Truncating the repulsion without losing the lower bound

Example 1: 1,1,1-trifluoroethane, in the valence orbitals of 6-31G

1,1,1-trifluoroethane (C₂H₃F₃, SMILES CC(F)(F)F, with its heavy atoms numbered from the left). Its nuclei are fixed at these points, in Å:
C1 0 1.487 0
C2 0 −0.02 0
F3 −0.621 −0.531 −1.075
F4 −0.621 −0.531 1.075
F5 1.241 −0.531 0
H6 0.514 1.842 0.89
H7 0.514 1.842 −0.89
H8 −1.027 1.842 0
We keep 32 electrons in 23 localized RHF/6-31G valence orbitals, freeze 10 core electrons and leave out everything beyond the span of the intrinsic atomic orbitals (built on a minimal ANO-RCC basis). Filled in Hartree–Fock: 1 = σ(C1–C2), 2 = σ(C1–H6), 3 = σ(C1–H7), 4 = σ(C1–H8), 5 = σ(C2–F3), 6 = σ(C2–F4), 7 = σ(C2–F5), 8 = s(F3), 9 = p(F3), 10 = p′(F3), 11 = s(F4), 12 = p(F4), 13 = p′(F4), 14 = s(F5), 15 = pz(F5), 16 = p(F5). Empty: 17 = σ*(C1–C2), 18 = σ*(C1–H6), 19 = σ*(C1–H7), 20 = σ*(C1–H8), 21 = σ*(C2–F3), 22 = σ*(C2–F4), 23 = σ*(C2–F5).

H is the Hamiltonian in these orbitals, defined by its integrals rounded to doubles, and E₀ is its lowest singlet energy, in this finite basis and not the continuum. Energies are in millihartree, measured from the Hartree–Fock energy, rounded to −375.69412 hartree. Hartree–Fock means the solution that our iterations reach, which need not be the lowest. Bounds are proved, rounding errors included, and other numbers are only computed. The bounds are rounded outwards, and the windows between them come from the printed numbers. A solve can stop short of its optimum, usually by under 0.1 millihartree, so two solves of the same program can differ slightly.

A lower bound comes from a semidefinite program that writes H minus the bound as a sum of squares, plus terms that vanish at this electron number and spin. The P, Q and G conditions supply the squares O†O in which O is a sum of terms a_p a_q (P), of terms a†_p a†_q (Q), or of terms a†_p a_q and a constant (G). The T2′ condition supplies (C + u)†(C + u) + (C + v)(C + v)†, whose three-body parts cancel. Here C is a sum of cubic terms a†_p a_q a_r, and u and v are sums of single annihilators. We use the doublet part of T2′, in which C has spin ½ and is a sum of terms E_pq a_r, where E_pq = a†_p↑ a_q↑ + a†_p↓ a_q↓. The dual program minimizes the energy over one- and two-electron density matrices that give the vanishing terms a zero mean and no allowed square a negative one. No real state need have these relaxed density matrices.

An upper bound comes from a trial state, for which we try two or more choices of orbitals and starting point, suggested by a rough solve with T2′, and keep the most promising. Apart from the bound, we compute the state's second-order perturbation correction, from a random sample of its terms if there are too many to sum.

A selected-CI trial state of about 1.6 million determinants in localized orbitals gives E₀ ≤ −176.9, and second-order perturbation theory would lower its energy by 0.16. P, Q and G give E₀ ≥ −226.2, so the window between the bounds is 49.3 wide. Adding T2′ gives E₀ ≥ −178.3, a window of 1.4.

Large calculations often approximate the integrals by a few factors, but simply dropping the rest could move the energy either way. Here is a truncation that can only lower it. As a matrix on the 23·24/2 = 276 pairs of orbitals, (pq|rs) is positive semidefinite, so it is a sum of products L_pq L_rs, with symmetric factors L. Let L̂ = Σ L_pq a†_p a_q, summed over spin. Each factor contributes ½L̂² to H, less a one-electron term that cancels the self-repulsion. We keep every one-electron term. But for all except the first k factors we replace ½L̂² by its tangent ℓL̂ − ½ℓ², which lowers H by the square ½(L̂ − ℓ)². We then bound what is left with P, Q, G and T2′.

With ℓ equal to the trial state's mean of L̂, the loss is, to first order, half the sum of the dropped factors' variances, unless the truncation brings another state down. Any orthogonal mixing of the factors gives the same integrals, so we compare four ways to choose them. For each we show some factors, with their largest elements L_pq in √hartree, and then truncate further and further.

Eigenvectors. Diagonalize the matrix (pq|rs) on ordered pairs, and take the largest eigenvalues first.
factor | largest elements | Σ L_pq² | variance in the trial state
1 | 0.69 at 7,7: σ(C2–F5), σ(C2–F5); 0.69 at 5,5; 0.69 at 6,6 | 8400 | 35
2 | 0.66 at 14,14: s(F5), s(F5); 0.63 at 16,16; 0.62 at 15,15 | 2700 | 260
3 | 0.57 at 11,11: s(F4), s(F4); −0.57 at 8,8; 0.54 at 13,13 | 2700 | 250
5 | 0.29 at 1,1: σ(C1–C2), σ(C1–C2); 0.24 at 21,21; 0.24 at 22,22 | 1200 | 370
28 | 0.10 at 10,10: p′(F3), p′(F3); 0.10 at 13,13; 0.09 at 16,16 | 100 | 18
32 | 0.08 at 13,12: p′(F4), p(F4); 0.08 at 10,9; 0.06 at 16,7 | 94 | 26
45 | 0.08 at 22,6: σ*(C2–F4), σ(C2–F4); −0.08 at 21,5; 0.04 at 6,6 | 68 | 40
Keeping the first k:
k | largest error in an integral | half the dropped variance in Hartree–Fock | in the trial state | E₀ ≥ | loss
139 | 0.0019 | 0.086 | 0.086 | −178.4 | 0.1
96 | 0.027 | 0.93 | 0.93 | −179.2 | 0.9
69 | 1.5 | 16 | 16 | −194.5 | 16.2
50 | 7.1 | 52 | 54 | −232.7 | 54.4
37 | 20 | 270 | 260 | −441.1 | 262.8
23 | 60 | 400 | 390 | −575.4 | 397.1

Pivoted Cholesky. Each factor removes the largest remaining diagonal element (pq|pq).
factor | largest elements | Σ L_pq² | variance in the trial state
1 | 1.00 at 14,14: s(F5), s(F5); 0.85 at 16,16; 0.84 at 15,15 | 4300 | 130
2 | 0.98 at 8,8: s(F3), s(F3); 0.82 at 10,10; 0.81 at 9,9 | 3600 | 150
3 | 0.96 at 11,11: s(F4), s(F4); 0.80 at 13,13; 0.79 at 12,12 | 3200 | 170
5 | 0.66 at 7,7: σ(C2–F5), σ(C2–F5); 0.47 at 23,23; 0.25 at 15,15 | 1200 | 130
16 | 0.37 at 15,14: pz(F5), s(F5); 0.15 at 15,7; −0.06 at 23,15 | 350 | 21
17 | 0.34 at 20,4: σ*(C1–H8), σ(C1–H8); 0.11 at 19,3; 0.11 at 18,2 | 340 | 240
37 | 0.20 at 13,6: p′(F4), σ(C2–F4); −0.12 at 22,13; −0.04 at 22,17 | 120 | 30
Keeping the first k:
k | largest error in an integral | half the dropped variance in Hartree–Fock | in the trial state | E₀ ≥ | loss
139 | 0.0065 | 0.11 | 0.11 | −178.4 | 0.1
96 | 0.15 | 2.3 | 2.2 | −180.5 | 2.2
69 | 2.6 | 23 | 23 | −201.5 | 23.2
50 | 15 | 230 | 230 | −409.4 | 231.1
37 | 42 | 400 | 390 | −579.0 | 400.7

Fluctuations in Hartree–Fock. Mix the factors so that their covariance matrix in Hartree–Fock is diagonal, and take the largest variance first. To break ties, we first add 10⁻⁴ times their overlap matrix Σ L_pq L′_pq.
factor | largest elements | Σ L_pq² | variance in the trial state
1 | 0.27 at 17,1: σ*(C1–C2), σ(C1–C2); −0.26 at 21,21; −0.26 at 22,22 | 1100 | 440
2 | 0.40 at 17,17: σ*(C1–C2), σ*(C1–C2); 0.37 at 1,1; 0.28 at 4,4 | 1400 | 390
3 | 0.53 at 16,16: p(F5), p(F5); 0.53 at 14,14; 0.53 at 15,15 | 2100 | 320
5 | 0.29 at 20,20: σ*(C1–H8), σ*(C1–H8); −0.28 at 20,4; 0.26 at 4,4 | 470 | 200
18 | 0.11 at 16,7: p(F5), σ(C2–F5); −0.09 at 23,16; 0.09 at 16,14 | 150 | 55
27 | 0.26 at 15,15: pz(F5), pz(F5); 0.24 at 16,16; 0.23 at 14,14 | 310 | 24
46 | 0.24 at 1,1: σ(C1–C2), σ(C1–C2); 0.16 at 17,17; 0.07 at 18,18 | 140 | 5.0
Keeping the first k:
k | largest error in an integral | half the dropped variance in Hartree–Fock | in the trial state | E₀ ≥ | loss
139 | 0.29 | under 0.001 | 0.068 | −178.3 | within rounding
96 | 11 | 0.020 | 2.6 | −180.9 | 2.6
69 | 32 | 0.61 | 5.7 | −184.3 | 6.0
50 | 380 | 9.3 | 17 | −196.4 | 18.1
37 | 420 | 44 | 56 | −236.5 | 58.2
23 | 460 | 160 | 180 | −377.7 | 199.4

Fluctuations in the trial state. Do the same with their covariance in the trial state.
factor | largest elements | Σ L_pq² | variance in the trial state
1 | 0.27 at 1,1: σ(C1–C2), σ(C1–C2); 0.26 at 23,7; 0.26 at 21,5 | 1100 | 440
2 | 0.38 at 17,17: σ*(C1–C2), σ*(C1–C2); 0.34 at 1,1; 0.29 at 4,4 | 1300 | 390
3 | 0.53 at 16,16: p(F5), p(F5); 0.53 at 15,15; 0.53 at 14,14 | 2100 | 320
5 | 0.29 at 20,20: σ*(C1–H8), σ*(C1–H8); −0.28 at 20,4; 0.25 at 4,4 | 470 | 200
28 | 0.23 at 9,9: p(F3), p(F3); −0.23 at 12,12; 0.20 at 10,10 | 300 | 24
33 | 0.20 at 9,8: p(F3), s(F3); 0.20 at 12,11; 0.06 at 16,14 | 190 | 10
34 | 0.21 at 16,14: p(F5), s(F5); −0.10 at 10,8; −0.10 at 13,11 | 170 | 9.1
Keeping the first k:
k | largest error in an integral | half the dropped variance in Hartree–Fock | in the trial state | E₀ ≥ | loss
139 | 0.078 | 0.0046 | 0.012 | −178.3 | within rounding
96 | 6.1 | 0.15 | 0.25 | −178.5 | 0.2
69 | 85 | 1.3 | 2.6 | −181.0 | 2.7
50 | 350 | 10 | 17 | −195.6 | 17.3
37 | 400 | 45 | 55 | −235.8 | 57.5
23 | 450 | 160 | 180 | −376.4 | 198.1

The point ℓ can matter too. Any other choice adds ½ Σ (⟨L̂⟩ − ℓ)² to the first-order loss. Keeping 69 eigenvectors:
ℓ for each factor | that addition, in the trial state | E₀ ≥ | loss
its mean in the trial state | 0 | −194.5 | 16.2
its mean in Hartree–Fock | 0.0073 | −194.5 | 16.2
0 | 0.28 | −194.8 | 16.5

Among these tries, the fewest factors that still beat P, Q and G on the whole H are 50 for Hartree–Fock fluctuations, 50 for trial-state fluctuations, 69 for eigenvectors and 69 for Cholesky factors.

Example 2: [H₃C···H···CH₂CH=CH₂]⁺ with H1 1.09 Å from C2 and 2.38 Å from C6 (singlet), in the valence orbitals of 6-31G

The definitions and methods carry over from above, with every symbol now referring to this example.

The reacting complex [H₃C···H···CH₂CH=CH₂]⁺, with H1 1.09 Å from C2 and 2.38 Å from C6, in a straight line. Its nuclei are fixed at these points, in Å:
H1 −0.058 0.077 −1.949
C2 −0.076 −0.326 −2.962
H3 −0.406 0.442 −3.649
H4 0.918 −0.655 −3.237
H5 −0.758 −1.165 −3.004
C6 −0.018 0.957 0.262
C7 0.434 −0.09 1.224
C8 −0.275 −0.524 2.249
H9 0.675 1.798 0.269
H10 −1.012 1.317 0.516
H11 1.419 −0.497 1.034
H12 −1.258 −0.135 2.461
H13 0.092 −1.282 2.919
We keep 24 electrons in 25 localized RHF/6-31G valence orbitals, freeze 8 core electrons and leave out everything beyond the span of the intrinsic atomic orbitals (built on a minimal ANO-RCC basis). Filled in Hartree–Fock: 1 = σ(H1–C2), 2 = σ(C2–H3), 3 = σ(C2–H4), 4 = σ(C2–H5), 5 = σ(C6–C7), 6 = π(C6–C7–C8), 7 = σ(C6–H9), 8 = σ(C6–H10), 9 = σ(C7–C8), 10 = σ(C7–H11), 11 = σ(C8–H12), 12 = σ(C8–H13). Empty: 13 = σ*(H1–C2), 14 = σ*(C2–H3), 15 = σ*(C2–H4), 16 = σ*(C2–H5), 17 = π*(C6–C7), 18 = σ*(C6–C7), 19 = σ*(C6–H9), 20 = σ*(C6–H10), 21 = π*(C7–C8), 22 = σ*(C7–C8), 23 = σ*(C7–H11), 24 = σ*(C8–H12), 25 = σ*(C8–H13).

Energies are in millihartree, measured from the Hartree–Fock energy, rounded to −156.26427 hartree.

A selected-CI trial state of about 1 million determinants in localized orbitals gives E₀ ≤ −286.7, and second-order perturbation theory would lower its energy by 0.94. P, Q and G give E₀ ≥ −398.3, so the window between the bounds is 111.6 wide. Adding T2′ gives E₀ ≥ −291.0, a window of 4.3.

Eigenvectors.
factor | largest elements | Σ L_pq² | variance in the trial state
1 | 0.66 at 18,18: σ*(C6–C7), σ*(C6–C7); 0.66 at 9,9; 0.65 at 22,22 | 6800 | 53
2 | 0.56 at 2,2: σ(C2–H3), σ(C2–H3); 0.56 at 3,3; 0.56 at 14,14 | 3300 | 120
3 | 0.45 at 7,7: σ(C6–H9), σ(C6–H9); 0.42 at 19,19; 0.42 at 8,8 | 2200 | 240
5 | 0.29 at 12,12: σ(C8–H13), σ(C8–H13); 0.28 at 25,25; 0.23 at 7,7 | 730 | 170
11 | 0.22 at 20,8: σ*(C6–H10), σ(C6–H10); 0.20 at 19,7; 0.18 at 5,5 | 530 | 210
16 | 0.15 at 23,10: σ*(C7–H11), σ(C7–H11); −0.15 at 9,9; 0.12 at 25,12 | 290 | 150
29 | 0.07 at 5,5: σ(C6–C7), σ(C6–C7); −0.06 at 10,10; −0.06 at 23,10 | 85 | 33
Keeping the first k:
k | largest error in an integral | half the dropped variance in Hartree–Fock | in the trial state | E₀ ≥ | loss
163 | 2.9×10⁻⁴ | 0.0072 | 0.0072 | −291.0 | within rounding
106 | 0.023 | 0.70 | 0.69 | −291.6 | 0.6
87 | 0.18 | 3.8 | 3.8 | −294.8 | 3.8
61 | 2.2 | 41 | 43 | −334.2 | 43.2
42 | 13 | 120 | 130 | −423.4 | 132.4
24 | 34 | 490 | 480 | −776.9 | 485.9

Pivoted Cholesky.
factor | largest elements | Σ L_pq² | variance in the trial state
1 | 0.87 at 9,9: σ(C7–C8), σ(C7–C8); 0.78 at 22,22; 0.60 at 21,21 | 4600 | 130
2 | 0.82 at 2,2: σ(C2–H3), σ(C2–H3); 0.76 at 14,14; 0.50 at 13,13 | 2900 | 81
3 | 0.79 at 7,7: σ(C6–H9), σ(C6–H9); 0.71 at 19,19; 0.46 at 17,17 | 2300 | 120
5 | 0.66 at 10,10: σ(C7–H11), σ(C7–H11); 0.59 at 23,23; 0.20 at 18,18 | 1100 | 120
10 | 0.57 at 1,1: σ(H1–C2), σ(H1–C2); 0.48 at 13,13; 0.15 at 13,1 | 710 | 110
38 | 0.15 at 21,6: π*(C7–C8), π(C6–C7–C8); 0.07 at 6,6; −0.06 at 21,17 | 86 | 50
46 | 0.12 at 16,13: σ*(C2–H5), σ*(H1–C2); 0.11 at 13,4; −0.10 at 16,1 | 120 | 54
Keeping the first k:
k | largest error in an integral | half the dropped variance in Hartree–Fock | in the trial state | E₀ ≥ | loss
163 | 0.0010 | 0.016 | 0.016 | −291.0 | within rounding
106 | 0.11 | 1.8 | 1.8 | −292.8 | 1.8
87 | 0.92 | 13 | 13 | −303.6 | 12.6
61 | 4.7 | 73 | 73 | −363.9 | 72.9
42 | 18 | 500 | 480 | −783.3 | 492.3

Fluctuations in Hartree–Fock.
factor | largest elements | Σ L_pq² | variance in the trial state
1 | 0.31 at 22,9: σ*(C7–C8), σ(C7–C8); 0.26 at 21,6; 0.26 at 10,10 | 1000 | 420
2 | 0.32 at 17,17: π*(C6–C7), π*(C6–C7); −0.28 at 9,9; −0.27 at 22,22 | 1400 | 380
3 | 0.30 at 13,13: σ*(H1–C2), σ*(H1–C2); 0.27 at 2,2; 0.27 at 3,3 | 1100 | 390
5 | 0.24 at 20,20: σ*(C6–H10), σ*(C6–H10); 0.24 at 24,24; 0.20 at 11,11 | 570 | 220
39 | 0.03 at 14,3: σ*(C2–H3), σ(C2–H4); −0.02 at 15,2; 0.02 at 16,2 | 7.4 | 7.2
40 | 0.03 at 15,1: σ*(C2–H4), σ(H1–C2); −0.03 at 14,1; 0.02 at 13,3 | 8.1 | 7.1
45 | 0.05 at 7,7: σ(C6–H9), σ(C6–H9); −0.04 at 12,12; 0.04 at 19,19 | 20 | 4.9
Keeping the first k:
k | largest error in an integral | half the dropped variance in Hartree–Fock | in the trial state | E₀ ≥ | loss
163 | 0.038 | under 0.001 | 0.033 | −291.0 | within rounding
106 | 9.9 | 0.0074 | 2.6 | −293.7 | 2.7
87 | 30 | 0.073 | 6.6 | −298.0 | 7.0
61 | 340 | 4.1 | 15 | −307.6 | 16.6
42 | 370 | 36 | 52 | −346.4 | 55.4
24 | 490 | 240 | 260 | −596.4 | 305.4

Fluctuations in the trial state.
factor | largest elements | Σ L_pq² | variance in the trial state
1 | 0.31 at 22,9: σ*(C7–C8), σ(C7–C8); 0.25 at 21,6; −0.24 at 18,5 | 990 | 430
2 | 0.28 at 13,13: σ*(H1–C2), σ*(H1–C2); −0.26 at 13,1; 0.26 at 2,2 | 1100 | 390
3 | 0.30 at 17,17: π*(C6–C7), π*(C6–C7); −0.28 at 9,9; −0.28 at 22,22 | 1400 | 380
5 | 0.24 at 24,24: σ*(C8–H12), σ*(C8–H12); 0.24 at 20,20; 0.20 at 11,11 | 560 | 220
6 | 0.30 at 1,1: σ(H1–C2), σ(H1–C2); 0.29 at 13,13; 0.28 at 13,1 | 520 | 210
26 | 0.07 at 17,5: π*(C6–C7), σ(C6–C7); 0.06 at 18,6; 0.06 at 10,6 | 74 | 43
31 | 0.09 at 21,11: π*(C7–C8), σ(C8–H12); −0.08 at 21,12; 0.07 at 24,21 | 75 | 38
Keeping the first k:
k | largest error in an integral | half the dropped variance in Hartree–Fock | in the trial state | E₀ ≥ | loss
163 | 0.010 | 0.0012 | 0.0022 | −291.0 | within rounding
106 | 0.67 | 0.097 | 0.19 | −291.1 | 0.1
87 | 21 | 0.64 | 1.3 | −292.3 | 1.3
61 | 340 | 5.8 | 14 | −306.0 | 15.0
42 | 370 | 37 | 50 | −344.1 | 53.1
24 | 490 | 250 | 260 | −595.6 | 304.6

The point ℓ can matter too. Keeping 87 eigenvectors:
ℓ for each factor | that addition, in the trial state | E₀ ≥ | loss
its mean in the trial state | 0 | −294.8 | 3.8
its mean in Hartree–Fock | under 0.001 | −294.8 | 3.8
0 | 0.067 | −294.9 | 3.9

Among these tries, the fewest factors that still beat P, Q and G on the whole H are 42 for Hartree–Fock fluctuations, 42 for trial-state fluctuations, 61 for eigenvectors and 61 for Cholesky factors.

Example 3: vinyl bromide with its C1–C2 bond stretched to 1.50 Å, in the valence orbitals of 6-31G

The definitions and methods carry over from above, with every symbol now referring to this example.

Vinyl bromide (C₂H₃Br, SMILES C=CBr, with its heavy atoms numbered from the left), with its C1–C2 bond stretched from 1.32 to 1.50 Å. Its nuclei are fixed at these points, in Å:
C1 0.409 −2.216 0
C2 −0.546 −1.06 0
Br 0.026 0.746 0
H4 1.477 −2.081 0
H5 0.044 −3.229 0
H6 −1.62 −1.155 0
We keep 18 electrons in 15 localized RHF/6-31G valence orbitals, freeze 32 core electrons and leave out everything beyond the span of the intrinsic atomic orbitals (built on a minimal ANO-RCC basis). Filled in Hartree–Fock: 1 = σ(C1–C2), 2 = πz(C1–C2), 3 = σ(C1–H4), 4 = σ(C1–H5), 5 = σ(C2–Br), 6 = σ(C2–H6), 7 = s(Br), 8 = p(Br), 9 = pz(Br). Empty: 10 = σ*(C1–C2), 11 = πz*(C1–C2), 12 = σ*(C1–H4), 13 = σ*(C1–H5), 14 = σ*(C2–Br), 15 = σ*(C2–H6).

Energies are in millihartree, measured from the Hartree–Fock energy, rounded to −2649.43466 hartree.

A selected-CI trial state of about 400,000 determinants in localized orbitals gives E₀ ≤ −168.4, and second-order perturbation theory would lower its energy by 0.01. P, Q and G give E₀ ≥ −213.8, so the window between the bounds is 45.4 wide. Adding T2′ gives E₀ ≥ −169.7, a window of 1.3.

Eigenvectors.
factor | largest elements | Σ L_pq² | variance in the trial state
1 | 0.73 at 10,10: σ*(C1–C2), σ*(C1–C2); 0.72 at 1,1; 0.65 at 11,11 | 5200 | 58
2 | 0.41 at 4,4: σ(C1–H5), σ(C1–H5); 0.40 at 13,13; 0.39 at 3,3 | 1800 | 220
3 | 0.48 at 7,7: s(Br), s(Br); 0.39 at 8,8; 0.39 at 9,9 | 1200 | 180
5 | 0.27 at 6,6: σ(C2–H6), σ(C2–H6); 0.27 at 15,15; 0.26 at 3,3 | 590 | 160
12 | 0.23 at 8,7: p(Br), s(Br); 0.10 at 13,4; 0.07 at 8,5 | 210 | 59
15 | 0.13 at 14,7: σ*(C2–Br), s(Br); −0.13 at 7,5; 0.10 at 14,5 | 170 | 94
29 | 0.09 at 14,9: σ*(C2–Br), pz(Br); −0.07 at 9,5; 0.04 at 10,2 | 51 | 31
Keeping the first k:
k | largest error in an integral | half the dropped variance in Hartree–Fock | in the trial state | E₀ ≥ | loss
92 | 7.1×10⁻⁴ | 0.0080 | 0.0079 | −169.8 | 0.1
69 | 0.0079 | 0.16 | 0.15 | −169.9 | 0.2
51 | 0.33 | 1.9 | 1.9 | −171.7 | 2.0
36 | 2.6 | 20 | 21 | −191.3 | 21.6
24 | 32 | 98 | 100 | −272.9 | 103.2
16 | 35 | 220 | 210 | −388.5 | 218.8

Pivoted Cholesky.
factor | largest elements | Σ L_pq² | variance in the trial state
1 | 0.84 at 6,6: σ(C2–H6), σ(C2–H6); 0.77 at 15,15; 0.48 at 10,10 | 3200 | 87
2 | 0.80 at 3,3: σ(C1–H4), σ(C1–H4); 0.73 at 12,12; 0.43 at 13,13 | 2300 | 110
3 | 0.68 at 7,7: s(Br), s(Br); 0.55 at 8,8; 0.55 at 9,9 | 1400 | 87
5 | 0.56 at 1,1: σ(C1–C2), σ(C1–C2); 0.44 at 10,10; 0.24 at 2,2 | 840 | 120
9 | 0.34 at 13,4: σ*(C1–H5), σ(C1–H5); −0.10 at 13,13; 0.07 at 10,1 | 290 | 200
16 | 0.22 at 11,11: πz*(C1–C2), πz*(C1–C2); 0.18 at 2,2; 0.05 at 14,5 | 110 | 14
26 | 0.14 at 11,3: πz*(C1–C2), σ(C1–H4); 0.12 at 3,2; 0.10 at 12,11 | 120 | 55
Keeping the first k:
k | largest error in an integral | half the dropped variance in Hartree–Fock | in the trial state | E₀ ≥ | loss
92 | 0.0022 | 0.015 | 0.014 | −169.8 | 0.1
69 | 0.036 | 0.37 | 0.37 | −170.1 | 0.4
51 | 0.51 | 4.6 | 4.6 | −174.4 | 4.7
36 | 8.8 | 37 | 39 | −208.9 | 39.2
24 | 20 | 290 | 280 | −454.4 | 284.7
16 | 43 | 430 | 390 | −581.0 | 411.3

Fluctuations in Hartree–Fock.
factor | largest elements | Σ L_pq² | variance in the trial state
1 | 0.34 at 10,1: σ*(C1–C2), σ(C1–C2); 0.34 at 11,2; −0.27 at 6,6 | 1200 | 390
2 | 0.47 at 10,10: σ*(C1–C2), σ*(C1–C2); 0.45 at 1,1; 0.38 at 11,11 | 1400 | 320
3 | 0.26 at 12,12: σ*(C1–H4), σ*(C1–H4); −0.25 at 12,3; 0.22 at 3,3 | 510 | 210
5 | 0.37 at 7,7: s(Br), s(Br); 0.30 at 9,9; 0.29 at 8,8 | 790 | 150
11 | 0.19 at 14,7: σ*(C2–Br), s(Br); −0.17 at 5,5; −0.15 at 7,5 | 290 | 86
18 | 0.10 at 9,5: pz(Br), σ(C2–Br); 0.09 at 9,7; −0.08 at 14,11 | 100 | 28
22 | 0.15 at 6,6: σ(C2–H6), σ(C2–H6); 0.12 at 15,15; −0.08 at 3,3 | 74 | 7.8
Keeping the first k:
k | largest error in an integral | half the dropped variance in Hartree–Fock | in the trial state | E₀ ≥ | loss
92 | 0.0062 | under 0.001 | 0.0021 | −169.7 | within rounding
69 | 0.23 | under 0.001 | 0.15 | −169.9 | 0.2
51 | 15 | 0.017 | 4.5 | −174.4 | 4.7
36 | 300 | 2.1 | 8.9 | −179.3 | 9.6
24 | 390 | 20 | 30 | −201.5 | 31.8
16 | 430 | 77 | 87 | −263.8 | 94.1

Fluctuations in the trial state.
factor | largest elements | Σ L_pq² | variance in the trial state
1 | 0.33 at 10,1: σ*(C1–C2), σ(C1–C2); 0.31 at 11,2; −0.22 at 14,14 | 1000 | 400
2 | 0.47 at 10,10: σ*(C1–C2), σ*(C1–C2); 0.44 at 1,1; 0.38 at 11,11 | 1400 | 320
3 | 0.26 at 12,12: σ*(C1–H4), σ*(C1–H4); −0.25 at 12,3; −0.22 at 13,13 | 480 | 210
5 | 0.35 at 7,7: s(Br), s(Br); 0.28 at 9,9; 0.28 at 8,8 | 760 | 150
12 | 0.22 at 6,6: σ(C2–H6), σ(C2–H6); 0.17 at 15,15; 0.15 at 3,3 | 290 | 78
20 | 0.18 at 1,1: σ(C1–C2), σ(C1–C2); −0.16 at 7,7; −0.15 at 9,9 | 170 | 11
22 | 0.13 at 1,1: σ(C1–C2), σ(C1–C2); −0.10 at 4,4; −0.10 at 6,6 | 86 | 7.9
Keeping the first k:
k | largest error in an integral | half the dropped variance in Hartree–Fock | in the trial state | E₀ ≥ | loss
92 | 0.043 | under 0.001 | 0.0010 | −169.7 | within rounding
69 | 0.73 | 0.0094 | 0.033 | −169.8 | 0.1
51 | 19 | 0.28 | 0.52 | −170.3 | 0.6
36 | 300 | 3.5 | 7.4 | −177.3 | 7.6
24 | 380 | 21 | 29 | −200.9 | 31.2
16 | 420 | 78 | 87 | −263.6 | 93.9

The point ℓ can matter too. Keeping 51 eigenvectors:
ℓ for each factor | that addition, in the trial state | E₀ ≥ | loss
its mean in the trial state | 0 | −171.7 | 2.0
its mean in Hartree–Fock | under 0.001 | −171.7 | 2.0
0 | 0.012 | −171.7 | 2.0

Among these tries, the fewest factors that still beat P, Q and G on the whole H are 24 for Hartree–Fock fluctuations, 24 for trial-state fluctuations, 36 for eigenvectors and 36 for Cholesky factors.